Local energies for the quantum dimer model on a graph of twelve sites and 16 bonds

The bonds ⟨ij⟩ are 1–2, 1–3, 2–4, 3–4, 3–5, 4–6, 4–7, 5–6, 6–8, 7–8, 7–9, 8–10, 8–11, 9–11, 10–12, 11–12. The states are the coverings of all sites by disjoint bonds. Each way of re-pairing two dimers has amplitude −t, and adds v to the energy of the covering that allows it. Enclose the lowest eigenvalue E₀ for
  (a) t = 2; v = 3
  (b) t = 3; v = −1
  (c) t = 1; v = −4

Bounds are rounded outwards (lower ones down, upper ones up). Percentages come from the rounded numbers as printed.

(a) No off-diagonal element is positive, so by Perron–Frobenius some ground state is nonnegative and has every symmetry. Up to the site permutation (1 12)(2 10)(3 11)(4 8)(5 9)(6 7), the amplitudes (with their weights) are ψ₁ on [1–2 3–4 5–6 7–8 9–11 10–12] (2), ψ₂ on [1–2 3–4 5–6 7–9 8–10 11–12] (2), ψ₃ on [1–2 3–4 5–6 7–9 8–11 10–12] (1), ψ₄ on [1–2 3–5 4–6 7–8 9–11 10–12] (1), ψ₅ on [1–2 3–5 4–6 7–9 8–10 11–12] (2), ψ₆ on [1–2 3–5 4–7 6–8 9–11 10–12] (1), ψ₇ on [1–3 2–4 5–6 7–9 8–10 11–12] (1). The weight w counts the configurations that share an amplitude. H is symmetric for the squared norm Σ wψ², and ⟨H⟩ = Σ wψ(Hψ)/Σ wψ². On the amplitudes, H acts as
  (Hψ)₁ = 9ψ₁ − 2ψ₃ − 2ψ₄ − 2ψ₅
  (Hψ)₂ = 9ψ₂ − 2ψ₃ − 2ψ₅ − 2ψ₇
  (Hψ)₃ = −4ψ₁ − 4ψ₂ + 12ψ₃
  (Hψ)₄ = −4ψ₁ + 9ψ₄ − 2ψ₆
  (Hψ)₅ = −2ψ₁ − 2ψ₂ + 6ψ₅
  (Hψ)₆ = −2ψ₄ + 3ψ₆
  (Hψ)₇ = −4ψ₂ + 6ψ₇
The row sums are 3, 3, 4, 3, 2, 1, 2, so E₀ ≥ 1 (Gershgorin).

For any positive ψ, the lowest level is a weighted average of the entry-by-entry ratios Hψ/ψ, as the overlap of ψ with that nonnegative ground state shows. So the least ratio is a lower bound (Barta), while ⟨H⟩ is an upper bound. ψ = (2, 2, 2, 3, 2, 6, 2) gives Hψ = (4, 6, 8, 7, 4, 12, 4), with ratios of about 2, 3, 4, 2.33, 2, 2, 2. The least gives E₀ ≥ 2, and ⟨H⟩ = (16 + 24 + 16 + 21 + 16 + 72 + 8)/(8 + 8 + 4 + 9 + 8 + 36 + 4) = 173/77 ≤ 2.2468.

ψ = (19, 13, 13, 35, 17, 82, 14) gives Hψ = (41, 29, 28, 75, 38, 176, 32), with ratios of about 2.16, 2.23, 2.15, 2.14, 2.24, 2.15, 2.29. The least gives E₀ ≥ 15/7 ≥ 2.1428, and ⟨H⟩ = (1558 + 754 + 364 + 2625 + 1292 + 14432 + 448)/(722 + 338 + 169 + 1225 + 578 + 6724 + 196) ≤ 2.1577.

Hence 2.1428 ≤ E₀ ≤ 2.1577, a gap of 1.8% of the trial energy's depth below the best unsymmetrized configuration (at 3). Numerically (uncertified) E₀ ≈ 2.1566, so the lower bound has 93% of the slack.

(b) Now
  (Hψ)₁ = −3ψ₁ − 3ψ₃ − 3ψ₄ − 3ψ₅
  (Hψ)₂ = −3ψ₂ − 3ψ₃ − 3ψ₅ − 3ψ₇
  (Hψ)₃ = −6ψ₁ − 6ψ₂ − 4ψ₃
  (Hψ)₄ = −6ψ₁ − 3ψ₄ − 3ψ₆
  (Hψ)₅ = −3ψ₁ − 3ψ₂ − 2ψ₅
  (Hψ)₆ = −3ψ₄ − ψ₆
  (Hψ)₇ = −6ψ₂ − 2ψ₇
The row sums are −12, −12, −16, −12, −8, −4, −8, so E₀ ≥ −16.

ψ = (4, 4, 6, 3, 3, 1, 3) gives Hψ = (−48, −48, −72, −36, −30, −10, −30), with ratios −12, −12, −12, −12, −10, −10, −10. The least gives E₀ ≥ −12, and ⟨H⟩ = (−384 − 384 − 432 − 108 − 180 − 10 − 90)/(32 + 32 + 36 + 9 + 18 + 1 + 9) = −1588/137 ≤ −11.5912.

ψ = (13, 13, 20, 10, 8, 3, 8) gives Hψ = (−153, −147, −236, −117, −94, −33, −94), with ratios of about −11.77, −11.31, −11.8, −11.7, −11.75, −11, −11.75. The least gives E₀ ≥ −59/5 = −11.8, and ⟨H⟩ = (−3978 − 3822 − 4720 − 1170 − 1504 − 99 − 752)/(338 + 338 + 400 + 100 + 128 + 9 + 64) ≤ −11.6521.

ψ = (48, 45, 73, 37, 29, 11, 28) gives Hψ = (−561, −525, −850, −432, −337, −122, −326), with ratios of about −11.69, −11.67, −11.64, −11.68, −11.62, −11.09, −11.64. The least gives E₀ ≥ −187/16 = −11.6875, and ⟨H⟩ = (−53856 − 47250 − 62050 − 15984 − 19546 − 1342 − 9128)/(4608 + 4050 + 5329 + 1369 + 1682 + 121 + 784) ≤ −11.6566.

Hence −11.6875 ≤ E₀ ≤ −11.6566, a gap of 0.40% of the trial energy's depth below the best unsymmetrized configuration (at −4). Numerically E₀ ≈ −11.6569, so the lower bound has over 99% of the slack.

(c) Now
  (Hψ)₁ = −12ψ₁ − ψ₃ − ψ₄ − ψ₅
  (Hψ)₂ = −12ψ₂ − ψ₃ − ψ₅ − ψ₇
  (Hψ)₃ = −2ψ₁ − 2ψ₂ − 16ψ₃
  (Hψ)₄ = −2ψ₁ − 12ψ₄ − ψ₆
  (Hψ)₅ = −ψ₁ − ψ₂ − 8ψ₅
  (Hψ)₆ = −ψ₄ − 4ψ₆
  (Hψ)₇ = −2ψ₂ − 8ψ₇
The row sums are −15, −15, −20, −15, −10, −5, −10, so E₀ ≥ −20.

ψ = (1, 1, 3, 1, 1, 1, 1) gives Hψ = (−17, −17, −52, −15, −10, −5, −10), with ratios of about −17, −17, −17.33, −15, −10, −5, −10. The least gives E₀ ≥ −52/3 ≥ −17.3334, and ⟨H⟩ = (−34 − 34 − 156 − 15 − 20 − 5 − 10)/(2 + 2 + 9 + 1 + 2 + 1 + 1) = −137/9 ≤ −15.2222.

ψ = (2, 2, 8, 1, 1, 1, 1) gives Hψ = (−34, −34, −136, −17, −12, −5, −12), with ratios −17, −17, −17, −17, −12, −5, −12. The least gives E₀ ≥ −17, and ⟨H⟩ = (−136 − 136 − 1088 − 17 − 24 − 5 − 12)/(8 + 8 + 64 + 1 + 2 + 1 + 1) = −1418/85 ≤ −16.6823.

ψ = (21, 20, 88, 9, 5, 1, 5) gives Hψ = (−354, −338, −1490, −151, −81, −13, −80), with ratios of about −16.86, −16.9, −16.93, −16.78, −16.2, −13, −16. The least gives E₀ ≥ −745/44 ≥ −16.9319, and ⟨H⟩ = (−14868 − 13520 − 131120 − 1359 − 810 − 13 − 400)/(882 + 800 + 7744 + 81 + 50 + 1 + 25) ≤ −16.9143.

Hence −16.9319 ≤ E₀ ≤ −16.9143, a gap of 1.9% of the trial energy's depth below the best unsymmetrized configuration (at −16). Numerically E₀ ≈ −16.9153, so the lower bound has 94% of the slack.